Spectral gap of a quantum graph with twelve vertices and 17 wires

The wires are AB, BE, DI, EI, FH, GI of length 1; BF, CD, DG, GJ, HK, JL of length 2; AC, AI, CF, EF, HJ of length 4. The Hamiltonian is −d²/dx², with ψ continuous and outgoing slopes that add up to zero at each vertex, so λ₁ = 0. Bound the gap λ₂. How far does it fall when a wire is cut at its midpoint?

Bounds are rounded outwards (lower ones down, upper ones up). Percentages and ratios come from the printed bounds.

Cutting HK or JL disconnects the graph, so rearrangement compares it only with an interval of the same length 38 (Nicaise): λ₂ ≥ π²/1444 ≥ 0.00683.

From above, take ψ linear on each wire, with A = −5, B = −3, C = −5, D = −2, E = −3, F = 0, G = 1, H = 4, I = −2, J = 9, K = 5, L = 12.

wire | ℓ | ∫ψ′² | ∫ψ | ∫ψ²
AB | 1 | 4 | −4 | 49/3
AC | 4 | 0 | −20 | 100
AI | 4 | 9/4 | −14 | 52
BE | 1 | 0 | −3 | 9
BF | 2 | 9/2 | −3 | 6
CD | 2 | 9/2 | −7 | 26
CF | 4 | 25/4 | −10 | 100/3
DG | 2 | 9/2 | −1 | 2
DI | 1 | 0 | −2 | 4
EF | 4 | 9/4 | −6 | 12
EI | 1 | 1 | −5/2 | 19/3
FH | 1 | 16 | 2 | 16/3
GI | 1 | 9 | −1/2 | 1
GJ | 2 | 32 | 10 | 182/3
HJ | 4 | 25/4 | 26 | 532/3
HK | 2 | 1/2 | 9 | 122/3
JL | 2 | 9/2 | 21 | 222
all | 38 | 195/2 | −5 | 774

With its mean removed, λ₂ ≤ (195/2)/(774 − (−5)²/38) = 3705/29387 ≤ 0.1261.

On all such functions, ∫ψ′² − 0.123∫ψ² has the diagonal (1.131, 2.336, 0.59, 1.795, 2.004, 1.549, 1.795, 1.463, 2.963, 0.922, 0.418, 0.418) and the off-diagonals −1.0205 for ℓ = 1, −0.541 for ℓ = 2 and −0.332 for ℓ = 4. Of its pivots 1.13, 1.42, 0.429, 1.11, 1.09, −0.484, 1.86, 3.22, 3.70, 0.749, 0.119, 0.0093, one is negative, so these functions' gap exceeds 0.123. The rest of a general ψ vanishes at the vertices, adds its energy without a cross term, and costs at least π²/16. By Cauchy–Schwarz, 1/λ₂ ≤ 1/0.123 + 16/π², so λ₂ ≥ 0.1025. Dividing the wires into equal elements, the same two arguments give:

length | nodes | lower | upper | width/upper | time
1 | 33 | 0.1130 | 0.1144 | 1.2% | 2 ms
1/2 | 71 | 0.11323 | 0.11357 | 0.30% | 3 ms
1/4 | 147 | 0.113279 | 0.113362 | 0.073% | 10 ms
1/8 | 299 | 0.113290 | 0.113311 | 0.019% | 80 ms

On a wire of length ℓ, a solution of energy k² is fixed by its end values, which allows an exact count. The number of levels below k² is Σ⌊kℓ/π⌋ plus the number of negative Gaussian pivots of the vertex matrix with diagonal Σ cot kℓ and off-diagonals −1/sin kℓ.

Here every kℓ is below π, so only the pivots count.

k | pivots, A to L | count
0.33659 | 3.31, 4.20, 1.18, 3.19, 3.12, −2.70, 5.28, 7.23, 9.97, 2.19, 0.359, 2.9×10⁻⁵ | 1
0.3366 | 3.31, 4.20, 1.18, 3.19, 3.12, −2.70, 5.28, 7.23, 9.97, 2.19, 0.359, −0.00011 | 2

The count alone gives 0.1132928 ≤ λ₂ ≤ 0.1132996, and its lower bound is 17 times the first one.

A cut only removes a constraint, so it cannot raise λ₂. The same count is repeated for each wire that lies on a loop.

cut | trial ψ at its vertices | new λ₂ ≥ | new λ₂ ≤ | change of midpoint
GJ | 1, 9 | 0.039142 | 0.039143 | −65%
CF | −5, 0 | 0.085189 | 0.085190 | −25%
HJ | 4, 9 | 0.059529 | 0.059530 | −47%
FH | 0, 4 | 0.032514 | 0.032515 | −71%
AI | −5, −2 | 0.10541 | 0.10542 | −7.0%
BF | −3, 0 | 0.090196 | 0.090197 | −20%
CD | −5, −2 | 0.085653 | 0.085654 | −24%
DG | −2, 1 | 0.10199 | 0.10200 | −10%
EF | −3, 0 | 0.10632 | 0.10633 | −6.2%
GI | 1, −2 | 0.085085 | 0.085086 | −25%
AB | −5, −3 | 0.087650 | 0.087652 | −23%
EI | −3, −2 | 0.093975 | 0.093976 | −17%
AC | −5, −5 | 0.11324 | 0.11325 | −0.05%
BE | −3, −3 | 0.11020 | 0.11021 | −2.7%
DI | −2, −2 | 0.11276 | 0.11277 | −0.47%

Among these, the largest fall is 71%, for FH.